A one-dimensional atom A₂B₂C with contact forces

The real line holds two bosons A of mass 5 and charge −1, two bosons B of mass 4 and charge 1 and a fixed centre C of charge 1. H = Σpᵢ²/2mᵢ + Σgᵢⱼδ(xᵢ − xⱼ) over ten pairs (ħ = 1), with the charges' products g(AA) = 1, g(AB) = −1, g(AC) = −1, g(BB) = 1 and g(BC) = 1. Is A₂B₂C stable, and where is the bottom E of its spectrum?

Decimal bounds are rounded outwards (lower ones down, upper ones up). Percentages come from the printed bounds.

A pair of reduced mass μ has the cusp exp(−κ|x|), with κ = −μg: κ(AA) = −1 × 5/2 = −5/2, κ(AB) = 1 × 20/9 = 20/9, κ(AC) = 1 × 5 = 5, κ(BB) = −1 × 2 = −2 and κ(BC) = −1 × 4 = −4. So AB is bound at −½ × 20/9 × 1 = −10/9 and AC is bound at −½ × 5 × 1 = −5/2.

Share each particle's kinetic energy equally among its attractive pairs (three for A, two for B), which then have reduced masses μ(AB) = 120/23 and μ(AC) = 15. Dropping the AA, BB and BC repulsion leaves E ≥ −Σμg²/2 = −585/23 ≥ −25.4348.

Barta: E is at least the least Hψ/ψ of any positive ψ. The product ψ of the ten cusps cancels every δ, and decays in each gap at the rate a = Σκ of the pairs spanning it. With vᵢ = −∂ᵢ ln ψ/mᵢ, the 16 orderings up to reflection have
ordering | a | v | Hψ/ψ = −Σ½mv²
AABBC | 125/18, 170/9, 76/9, 2 | −25/18, −43/18, 47/18, 29/18, 0 | −455/12
AABCB | 125/18, 170/9, 76/9, −14/9 | −25/18, −43/18, 47/18, 0, −7/18 | −1189/36
AACBB | 125/18, 170/9, 8/9, −14/9 | −25/18, −43/18, 0, 11/18, −7/18 | −725/36
ABABC | 125/18, 17/18, 76/9, 2 | −25/18, 3/2, −3/2, 29/18, 0 | −725/36
ABACB | 125/18, 17/18, 76/9, −14/9 | −25/18, 3/2, −3/2, 0, −7/18 | −61/4
ABBAC | 125/18, 17/18, −19/18, 2 | −25/18, 3/2, 1/2, −11/18, 0 | −3485/324
ABBCA | 125/18, 17/18, −19/18, 125/18 | −25/18, 3/2, 1/2, 0, 25/18 | −4745/324
ABCAB | 125/18, 17/18, 17/18, −14/9 | −25/18, 3/2, 0, 1/2, −7/18 | −41/4
ABCBA | 125/18, 17/18, 17/18, 125/18 | −25/18, 3/2, 0, −3/2, 25/18 | −6041/324
ACABB | 125/18, −19/18, 8/9, −14/9 | −25/18, 0, −7/18, 11/18, −7/18 | −25/4
ACBAB | 125/18, −19/18, 17/18, −14/9 | −25/18, 0, −1/2, 1/2, −7/18 | −25/4
BAABC | −14/9, 17/18, 76/9, 2 | 7/18, −1/2, −3/2, 29/18, 0 | −3805/324
BAACB | −14/9, 17/18, 76/9, −14/9 | 7/18, −1/2, −3/2, 0, −7/18 | −2221/324
BABAC | −14/9, 17/18, −19/18, 2 | 7/18, −1/2, 1/2, −11/18, 0 | −85/36
BACAB | −14/9, 17/18, 17/18, −14/9 | 7/18, −1/2, 0, 1/2, −7/18 | −601/324
BBAAC | −14/9, 8/9, −19/18, 2 | 7/18, −11/18, 7/18, −11/18, 0 | −85/36
The least value, in AABBC, proves E ≥ −455/12 ≥ −37.9167. The rate between B and A₂BC is −14/9, so ψ is not normalizable and is no trial state.

The v need not be a gradient. Squaring ∂ᵢ + mᵢvᵢ proves E ≥ −max Σ½mv² whenever the separation speeds of two neighbours, before and after their exchange, add up to at least −2g: −2 for AA, 2 for AB, 2 for AC, −2 for BB and −2 for BC. The centre C keeps v = 0. The optimum rounds to this, with v reversed and negated in mirror images.
ordering | v | Σ½mv²
AABBC | −0.32, −1.1, 1.3, 0.48, 0 | 7.1218
AABCB | −0.1, −1.1, 1.51, 0, 0 | 7.6102
AACBB | −0.65, −1.58, 0, 0.08, 0.05 | 7.31505
ABABC | −0.97, 0.02, −0.34, 1.53, 0 | 7.32385
ABACB | −1.25, −0.52, −1.13, 0, 0 | 7.6393
ABBAC | −1.31, 0.07, −0.88, −0.71, 0 | 7.1091
ABBCA | −0.82, 0.84, 0.12, 0, 1.31 | 7.41125
ABCAB | −0.8, 1.01, 0, 0.87, 1.02 | 7.61325
ABCBA | −0.82, 1.03, 0, −1.03, 0.82 | 7.6056
ACABB | −1.27, 0, 0.44, 1.17, 0.3 | 7.43405
ACBAB | −1.31, 0, −0.91, 0.38, 0.76 | 7.46265
BAABC | −0.87, 0.18, −0.75, 1.49, 0 | 7.44125
BAACB | −1.44, −0.17, −1.17, 0, 0 | 7.6417
BABAC | −1.42, −0.76, −0.5, −0.71, 0 | 7.23705
BACAB | −1.02, −0.83, 0, 0.83, 1.02 | 7.6061
BBAAC | −0.67, −1.56, 0.21, −0.75, 0 | 7.2815
In ABCAB, for instance, AB has 1.81 + 0.19 = 2 with BACAB, BC has −1.01 − 0.91 = −1.92 with ACBAB, CA has 0.87 + 1.13 = 2 with ABACB and AB has 0.15 + 1.85 = 2 with ABCBA. Hence E ≥ −7.6417.

For an upper bound, let the rate in a gap depend freely on the two groups that it separates: a = 6 for A–AB₂C, 1.8 for B–A₂BC, 6.9 for C–A₂B₂, 15.1 for A₂–B₂C, 4.3 for AB–ABC, 3.7 for AC–AB₂, 4.9 for B₂–A₂C and 10.5 for BC–A₂B.
ordering | probability | v | Σ½mv² | contacts Σga
AABBC | 0.0030 | −1.2, −1.82, 1.15, 0.9, 0 | 16.15 | 6 − 15.1 + 10.5 + 6.9 = 8.3
AABCB | 0.0115 | −1.2, −1.82, 1.15, 0, 0.45 | 14.93 | 6 − 15.1 + 10.5 + 1.8 = 3.2
AACBB | 0.0245 | −1.2, −1.82, 0, 0.775, 0.45 | 13.49 | 6 − 15.1 + 4.9 + 1.8 = −2.4
ABABC | 0.0105 | −1.2, 0.425, −1.24, 0.9, 0 | 9.425 | −6 − 4.3 − 10.5 + 6.9 = −13.9
ABACB | 0.0402 | −1.2, 0.425, −1.24, 0, 0.45 | 8.210 | −6 − 4.3 − 10.5 + 1.8 = −19
ABBAC | 0.0298 | −1.2, 0.425, 0.15, −0.64, 0 | 5.030 | −6 + 4.3 − 3.7 − 6.9 = −12.3
ABBCA | 0.0342 | −1.2, 0.425, 0.15, 0, 1.2 | 7.606 | −6 + 4.3 + 3.7 − 6 = −4
ABCAB | 0.0982 | −1.2, 0.425, 0, 0.5, 0.45 | 4.991 | −6 + 4.3 − 4.3 − 1.8 = −7.8
ABCBA | 0.0147 | −1.2, 0.425, 0, −0.425, 1.2 | 7.923 | −6 + 4.3 + 4.3 − 6 = −3.4
ACABB | 0.1002 | −1.2, 0, −0.24, 0.775, 0.45 | 5.350 | −6 − 3.7 − 4.9 + 1.8 = −12.8
ACBAB | 0.1141 | −1.2, 0, −0.15, 0.5, 0.45 | 4.675 | −6 + 3.7 − 4.3 − 1.8 = −8.4
BAABC | 0.0350 | −0.45, −0.5, −1.24, 0.9, 0 | 6.494 | −1.8 + 4.3 − 10.5 + 6.9 = −1.1
BAACB | 0.1341 | −0.45, −0.5, −1.24, 0, 0.45 | 5.279 | −1.8 + 4.3 − 10.5 + 1.8 = −6.2
BABAC | 0.0992 | −0.45, −0.5, 0.15, −0.64, 0 | 2.099 | −1.8 − 4.3 − 3.7 − 6.9 = −16.7
BACAB | 0.1637 | −0.45, −0.5, 0, 0.5, 0.45 | 2.060 | −1.8 − 4.3 − 4.3 − 1.8 = −12.2
BBAAC | 0.0871 | −0.45, −0.775, 0.24, −0.64, 0 | 2.774 | 1.8 − 4.9 + 3.7 − 6.9 = −6.3
The unrounded entries give E ≤ −4.7523, and sums of 3, 8 and 24 such functions, with identical particles told apart and then symmetrized, give −4.8934, −5.1144 and −5.2450 (4.0 s).

Against E ≤ −5.2450, relative gaps are 385% for shared kinetic energy, 623% for Barta and 45% for the unrounded v, whose bound is −7.6193 (40 ms). Dropping the AA repulsion lowers that to −9.542. Dropping the BB repulsion lowers that to −8.237. Dropping the BC repulsion lowers that to −9.075.

The same bound on the fragments gives thresholds of at least −5.7932 for B + A₂BC, at least −4.7113 for AB + ABC, at least −4.4738 for A + AB₂C, at least −4.4060 for AC + AB₂, at least −3.5143 for C + A₂B₂, at least −3.4723 for B₂ + A₂C, at least −2.0529 for BC + A₂B and 0 for A₂ + B₂C. The upper bound is not below the value for B + A₂BC, so stability is left open.